Delsarte–Yudin and Cohn–Woo three-point bounds for 19 particles on the sphere S⁴ with the logarithmic repulsion −ln r

N = 19 classical particles lie on the unit sphere in ℝ⁵, and r is the chord between two. The energy E sums −ln r over all 171 pairs, and E₀ is its minimum.

Bounds are rounded outwards (lower ones down, upper ones up). The percentages that pairs and triples leave or close come from the printed bounds, and shares of the slack are rounded so that they add up.

With t = x·y = 1 − r²/2, a pair has f(t) = −½ ln(2 − 2t). The zonal polynomials of S⁴ are P₁ = t, P₂ = (5t² − 1)/4, P₃ = (7t³ − 3t)/4, P₄ = (21t⁴ − 14t² + 1)/8, … By the addition theorem, each structure factor S_k = 1 + (2/19) Σ_pairs P_k(t) is a sum of squares. For h = Σ c_k P_k,
E = 180.5 c₀ − 9.5 h(1) + Σ_pairs (f − h) + 9.5 Σ_(k≥1) c_k S_k,
so E₀ ≥ 180.5 c₀ − 9.5 h(1) if h ≤ f and c₁, c₂, … ≥ 0.

Where should h touch f? The uniform moments are ⟨t^j⟩ = 0, 1/5, 0, 3/35, … If S₁ to S_m vanished, a particle's 18 partners would have Σ t^j = 19⟨t^j⟩ − 1 = −1, 14/5, −1, 22/35, … up to j = m. Rule m, the Gauss or Radau quadrature for these sums, puts w partners at each root t of a polynomial. As f's derivatives are nonnegative, its Hermite interpolant there is an h ≤ f. Each has c_k ≥ 0, and proves E₀ ≥ 9.5 Σ w f. The last column is the rule's own 1 + Σ w P_(m+1)(t), which no real configuration can make negative. All entries are calculated from the unrounded t and w.
m | polynomial | t (w) | f(t) | lower bound | S_(m+1)
1 | 18t + 1 | −1/18 (18) | −0.3736 | −63.89 | −3.4
2 | (t + 1)(85t − 9) | −1 (2.63), 0.106 (15.37) | −0.6931, −0.2906 | −59.75 | −2.8
3 | 65t² + 20t − 9 | −0.557 (6.8), 0.249 (11.2) | −0.5678, −0.2035 | −58.346 | 0.18
At m = 4 the rule needs w = −0.24 at t = −1. Rule 3 has S₅ = 2.7, S₆ = 1.5, S₇ = −0.21, S₈ = 0.91, S₉ = 1.3. Imposing S_k ≥ 0 up to k = 16 gives −58.326.

For an explicit h of degree 3, round the nodes to −0.55, −0.55, 0.25, 0.25 (doubled where h is tangent). Calculated unrounded and shown to 5 decimals, f's divided differences are
order 0: −0.5657, −0.5657, −0.20273, −0.20273
order 1: 0.32258, 0.45371, 0.66667
order 2: 0.16391, 0.2662
order 3: 0.12785
h = −0.5657 + 0.32258(t + 0.55) + 0.16391(t + 0.55)² + 0.12785(t + 0.55)²(t − 0.25)
= −0.34837 + 0.5064t + 0.27259t² + 0.12785t³
= −0.29385 + 0.56119 P₁ + 0.21807 P₂ + 0.07306 P₃.
Here f − h = (t + 0.55)²(t − 0.25)² f⁽⁴⁾(ξ)/24 ≥ 0, h(1) = 0.55847 and E₀ ≥ −58.35.

Could real particles follow rule 3? Call its shells A, B. The polynomials ℓ_a = Σ ℓ_ak P_k that are 1 on shell a and 0 on the others are 0.309 − 1.2418 P₁, 0.691 + 1.2418 P₁. Sums of their products would be uniform averages, so a pair in shell c, at t, would carry 19 Σ ℓ_ak ℓ_bk P_k(t)/n_k − ℓ_a(1)δ_bc − ℓ_b(1)δ_ac triangles with the other sides a and b, where n_k = 1, 5 counts harmonics. The table uses the unrounded t and ℓ.
ab on c | Gram determinant | count
AA on A | −0.274 | 0.418
AB on A | 0.473 | 5.385
BB on A | 0.498 | 5.812
AA on B | 0.473 | 3.272
AB on B | 0.498 | 3.531
BB on B | 0.845 | 6.665
The count is positive, although a negative determinant forbids the triangle, for AA on A. About one particle, each of its B partners would see others at azimuthal cosines −0.659 (×3.531), 0.199 (×6.665), so (from the unrounded values) their structure factors on S³ would start 0, 0, 0.08, 0.89, 2.78, 0.62, −0.14, first negative at k = 7.

For three distinct particles x, y, z let u = x·y, v = x·z, p = y·z − uv and q = (1 − u²)(1 − v²). The zonal polynomials of the azimuths about x become Q₀ = 1, Q₁ = p, Q₂ = (4p² − q)/3, Q₃ = 2p³ − pq, Q₄ = (16p⁴ − 12p²q + q²)/5, Q₅ = (16p⁵ − 16p³q + 3pq²)/3, … Averaged over triples, M_k[i, j] = 17⟨u^i v^j Q_k⟩ + ⟨u^(i+j) (1 − u²)^k⟩ is positive semidefinite, by the same addition theorem, and the Gram determinant requires q ≥ p². A semidefinite program adds this up to total degree D, and interval arithmetic verifies its bound.
D | moments | nearest shells t (w) with w > 0.06, uncertified | lower bound | seconds
6 | 22 | −0.6 (4.6), −0.41 (2.4), 0.25 (10.9) | no gain | 0.2
8 | 40 | −0.6 (4.6), −0.41 (2.4), 0.25 (10.9) | no gain | 0.3
10 | 66 | −0.68 (1.4), −0.52 (5.4), 0.04 (1), 0.26 (10.2) | −58.3114 | 0.6
12 | 101 | −0.7 (0.8), −0.55 (5.4), −0.27 (0.8), 0.13 (1.3), 0.27 (9.6) | −58.3077 | 1.7
14 | 146 | …, −0.6 (3.4), −0.46 (2.9), −0.11 (0.7), 0.25 (9.6), 0.32 (1) | −58.3055 | 9.8
16 | 203 | …, −0.51 (4.1), −0.23 (0.8), 0.1 (0.6), 0.26 (9.9), 0.33 (0.4) | −58.3037 | 22

The best of 1000 numerical descents has, numerically, 5 kinds of site (6 + 6 + 3 + 2 + 2), with t from −0.721 to 0.369. Its verified energy gives −58.3037 ≤ E₀ ≤ −58.2166. Random positions average −47.28, so the correlation energy (the amount that the upper bound saves) is 10.94. Pairs alone leave 1.0% of the correlation energy. Triples close 0% of that at D = 6, 0% at D = 8, 13.3% at D = 10, 16.7% at D = 12, 18.7% at D = 14 and 20.4% at D = 16, leaving 0.80%.

At D = 10 the gain over pairs (uncertified) falls to under 1% without q ≥ p², 91% without M₀, 15% without M₁ and under 1% without M₂. It stays above 95% without any one of M₃, M₄ and M₅. At D = 16, S₁ to S₇ are 0, 0, 0.0040, 0.31, 2.5, 1.4, 0.10 in the relaxed optimum (where 0 means under 10⁻⁴) and 0, 0.0037, 0.061, 0.36, 2.3, 1.4, 0.22 in the trial. On the trial, the certificate's slack comes from penalized triangles (44%), M₂ (28%), M₁ (11%), M₃ (6%) and smaller terms (11%). No pair's slack can exceed the gap, so interval bounds on it show that a ground state has every r ≥ 0.29.